Casimir bounds for Mn₁₄ as a heptagonal antiprism

All 14 sites are Mn²⁺ (s = 5/2). H = Σ J Sᵢ·Sⱼ over 28 bonds (model values, cm⁻¹):
J = 6 on 1–8, 1–9, 2–9, 2–10, 3–10, 3–11, 4–11, 4–12, 5–12, 5–13, 6–13, 6–14, 7–8, 7–14
J = 4 on 1–2, 1–7, 2–3, 3–4, 4–5, 5–6, 6–7, 8–9, 8–14, 9–10, 10–11, 11–12, 12–13, 13–14
Bound E₀, the lowest of its 7.8×10¹⁰ energies, by splitting H into solvable pieces.

Bounds, including those in the coupled state's steps, are rounded outwards (lower ones down, upper ones up). Gaps, the slack and its shares come from the printed numbers.

If H is a sum of pieces, E₀ is at least the sum of their lowest eigenvalues. S(A) sums the spins on the sites A, so S(A)² = Σ s(s+1) + 2Σ Sᵢ·Sⱼ. Two such spins of sizes a and b, coupled to c (written a ⊗ b → c), have S(A)·S(B) = [c(c+1) − a(a+1) − b(b+1)]/2. Images are under the 28 symmetries generated by (2 7)(3 6)(4 5)(8 9)(10 14)(11 13), (1 2 3 4 5 6 7)(8 9 10 11 12 13 14) and (1 8 7 14 6 13 5 12 4 11 3 10 2 9).

Minimizing each bond, E₀ ≥ −14×4×(5/2)×(5/2 + 1) − 14×6×(5/2)×(5/2 + 1) = −1225. That would need S₁·S(2,7,8,9) = −4×8.75 = −35, below its minimum −27.5.

A star is a site with some of its neighbours. A linear program shares the couplings among stars:
  S₁·S(2,7,8,9) ≥ −(5/2)×(10 + 1) = −27.5 [14 images]
  S₁·S(2,8,9) ≥ −(5/2)×(15/2 + 1) = −21.25 [28 images]
Pairs in several pieces get their full J: 4×1 = 4 on 1–2; 6×1 = 6 on 1–8 (and pairs equivalent by symmetry). So E₀ ≥ −14×27.5 − 28×21.25 = −980. No weights do better: ⟨Sᵢ·Sⱼ⟩ = −6.25 on 1–2; −7.5 on 1–8 (and images) obeys all such inequalities at this energy. But it makes S(1,2,9)² = 26.25 + 2×(−6.25 − 2×7.5) = −16.25, below its minimum 0.75.

Adding triangles:
  0.5 S₁·S(2,7) ≥ −0.5×(5/2)×(5 + 1) = −7.5 [14 images]
  1.5 S(1,2,9)² ≥ 1.5×(1/2)×(3/2) = 1.125 [14 images]
Pairs in several pieces get their full J: 3 + 2×0.5 = 4 on 1–2; 2×3 = 6 on 1–8 (and pairs equivalent by symmetry). Subtract the squares' s(s+1) terms, 63×8.75 = 551.25. So E₀ ≥ −14×7.5 + 14×1.125 − 551.25 = −640.5. Bicliques such as S(1,8)·S(7,9) gain nothing.

S(A)², S(B)² and S(A)·S(B) commute, so mixed pieces are solvable too, bonded or not:
  −0.05 S(1,2,3)·S(4,5,12) + 0.025 S(1,2,3)² + 0.025 S(4,5,12)² is least at 1/2 ⊗ 1/2 → 1: −0.05×0.25 + 0.025×0.75 + 0.025×0.75 = 0.025 [28 images]
  −0.3 S(1,8)·S(2,6,10,14) + 0.2 S(1,8)² + 0.075 S(2,6,10,14)² is least at 5 ⊗ 10 → 15: −0.3×50 + 0.2×30 + 0.075×110 = −0.75 [14 images]
  1.85 S₁·S(2,7,8,9) + 0.35 S(2,7,8,9)² is least at 5/2 ⊗ 6 → 7/2: 1.85×(−17.5) + 0.35×42 = −17.675 [14 images]
  −0.1 S₁·S₁₀ ≥ −0.1×(5/2)×(5/2) = −0.625 [14 images]
  −0.05 S₁·S₁₁ ≥ −0.05×(5/2)×(5/2) = −0.3125 [14 images]
  −0.1 S₁·S₁₂ ≥ −0.1×(5/2)×(5/2) = −0.625; likewise S₂·S₁₃, S₃·S₁₄, S₄·S₈, S₅·S₉, S₆·S₁₀ and S₇·S₁₁
Pairs in several pieces get their full J: 2×1.85 + 0.7 + 6×0.05 − 2×0.05 − 2×0.3 = 4 on 1–2; 0.7 + 2×0.05 − 4×0.05 − 2×0.3 = 0 on 1–3; 2×0.15 − 6×0.05 = 0 on 1–4; 2×1.85 + 2×0.7 + 0.4 + 2×0.15 + 4×0.05 = 6 on 1–8; 2×0.7 − 2×0.05 − 0.1 − 4×0.3 = 0 on 1–10; 0.15 − 3×0.05 = 0 on 1–11; 2×0.15 − 4×0.05 − 0.1 = 0 on 1–12 (and pairs equivalent by symmetry). Subtract the squares' s(s+1) terms, 33.6×8.75 = 294. So E₀ ≥ 28×0.025 − 14×0.75 − 14×17.675 − 14×0.625 − 14×0.3125 − 7×0.625 − 294 = −568.75.

Any state's mean energy bounds E₀ from above. A collinear state with 2, 4, 6, 8, 10, 12 down frustrates 1–7, 1–9, 2–10, 3–11, 4–12, 5–13, 7–14, 13–14 and gives −8×37.5 − 12×25 + 2×25 + 6×37.5 = −325. In a coupled state Sᵢ acts as gᵢS(A) (projection theorem), with g = 1 at first. Joining A to B adds the energy K times the product S(A)·S(B), where K = Σ J gᵢgⱼ over the bonds between them:
  Align S(2,8) to 5: g = 1/2.
  Align S(3,9) to 5: g = 1/2.
  Align S(5,11) to 5: g = 1/2.
  Align S(7,13) to 5: g = 1/2.
  S(5,11) with S₁₂, 5 ⊗ 5/2 → 9/2: product (24.75 − 30 − 8.75)/2 = −7, K = 6×(1/2) + 4×(1/2) = 5, energy −35; g scales by (30 − 7)/24.75 = 92/99 and 7/99.
  S(3,9) with S₁₀, 5 ⊗ 5/2 → 5/2: product (8.75 − 30 − 8.75)/2 = −15, K = 6×(1/2) + 4×(1/2) = 5, energy −75; g scales by (30 − 15)/8.75 = 12/7 and −5/7.
  S(3,9,10) with S(5,11,12), 5/2 ⊗ 9/2 → 7: product (56 − 8.75 − 24.75)/2 = 11.25, K = 6×(46/99)×(6/7) + 4×(−5/7)×(46/99) = 736/693, energy 920/77; g scales by (8.75 + 11.25)/56 = 5/14 and 9/14.
  S₁ with S(2,8), 5/2 ⊗ 5 → 5/2: product (8.75 − 8.75 − 30)/2 = −15, K = 4×(1/2) + 6×(1/2) = 5, energy −75; g scales by (8.75 − 15)/8.75 = −5/7 and 12/7.
  S(3,5,9,10,11,12) with S₄, 7 ⊗ 5/2 → 9/2: product (24.75 − 56 − 8.75)/2 = −20, K = 4×(15/49) + 4×(23/77) + 6×(23/77) + 6×(1/22) = 2417/539, energy < −89.6846; g scales by (56 − 20)/24.75 = 16/11 and −5/11.
  S₆ with S(7,13), 5/2 ⊗ 5 → 9/2: product (24.75 − 8.75 − 30)/2 = −7, K = 4×(1/2) + 6×(1/2) = 5, energy −35; g scales by (8.75 − 7)/24.75 = 7/99 and 92/99.
  S(1,2,8) with S(6,7,13), 5/2 ⊗ 9/2 → 7: product (56 − 8.75 − 24.75)/2 = 11.25, K = 4×(−5/7)×(46/99) + 6×(46/99)×(6/7) = 736/693, energy 920/77; g scales by (8.75 + 11.25)/56 = 5/14 and 9/14.
  S(1,2,6,7,8,13) with S₁₄, 7 ⊗ 5/2 → 9/2: product (24.75 − 56 − 8.75)/2 = −20, K = 6×(1/22) + 6×(23/77) + 4×(15/49) + 4×(23/77) = 2417/539, energy < −89.6846; g scales by (56 − 20)/24.75 = 16/11 and −5/11.
  S(1,2,6,7,8,13,14) with S(3,4,5,9,10,11,12), 9/2 ⊗ 9/2 → 0: product (0 − 24.75 − 24.75)/2 = −24.75, K = 2×6×(−200/539)×(240/539) + 2×4×(240/539)×(240/539) + 6×(240/539)×(240/539) + 2×4×(8/121)×(368/847) + 6×(368/847)×(368/847) > 2.155471, energy < −53.3479.
So E₀ ≤ −2×35 − 2×75 + 2×920/77 − 2×89.6846 − 53.3479 < −428.82, with S = 0.

method | certified E₀ | relative gap to −501.14
28 bonds | ≥ −1225.00 | 144%
+ 154 stars | ≥ −980.00 | 95.6%
+ 14 triangles | ≥ −640.50 | 28%
+ 14 bicliques | ≥ −640.50 | 28%
91 pieces as above | ≥ −568.75 | 13%
best mixed pieces found on pairs, ≤ 6 connected sites, stars or bicliques (0.1 s) | ≥ −549.34 | 9.6%
SDP, ⟨O†O⟩ ≥ 0 for O linear in the spins (7 moments, <0.1 s) | ≥ −605.03 | 21%
SDP, O quadratic (194 moments, 0.3 s) | ≥ −512.76 | 2.3%
collinear | ≤ −325.00 | 35%
coupled | ≤ −428.82 | 14%
matrix-product state (80 multiplets kept, S = 0, 6 s) | ≤ −501.14 | 0

Uncertified ⟨Sᵢ·Sⱼ⟩, averaged over images, in the matrix-product state (coupled state in brackets): −5.88 (−4.64) on 1–2, −2.04 (−2.01) on 1–8. The last split's slack, −501.14 + 568.75 = 67.61, divides among its pieces by how far their means in that state (from unrounded correlations) exceed their minima:
piece | mean | minimum | share with images
−0.3 S(1,8)·S(2,6,10,14) + 0.2 S(1,8)² + 0.075 S(2,6,10,14)² | 1.56 | −0.75 | 48%
1.85 S₁·S(2,7,8,9) + 0.35 S(2,7,8,9)² | −16.6 | −17.675 | 22%
−0.05 S(1,2,3)·S(4,5,12) + 0.025 S(1,2,3)² + 0.025 S(4,5,12)² | 0.32 | 0.025 | 12%
−0.05 S₁·S₁₁ | 0.24 | −0.3125 | 11%
−0.1 S₁·S₁₀ | −0.38 | −0.625 | 5%
−0.1 S₁·S₁₂ | −0.49 | −0.625 | 1%
Rounding makes the shares total 99%.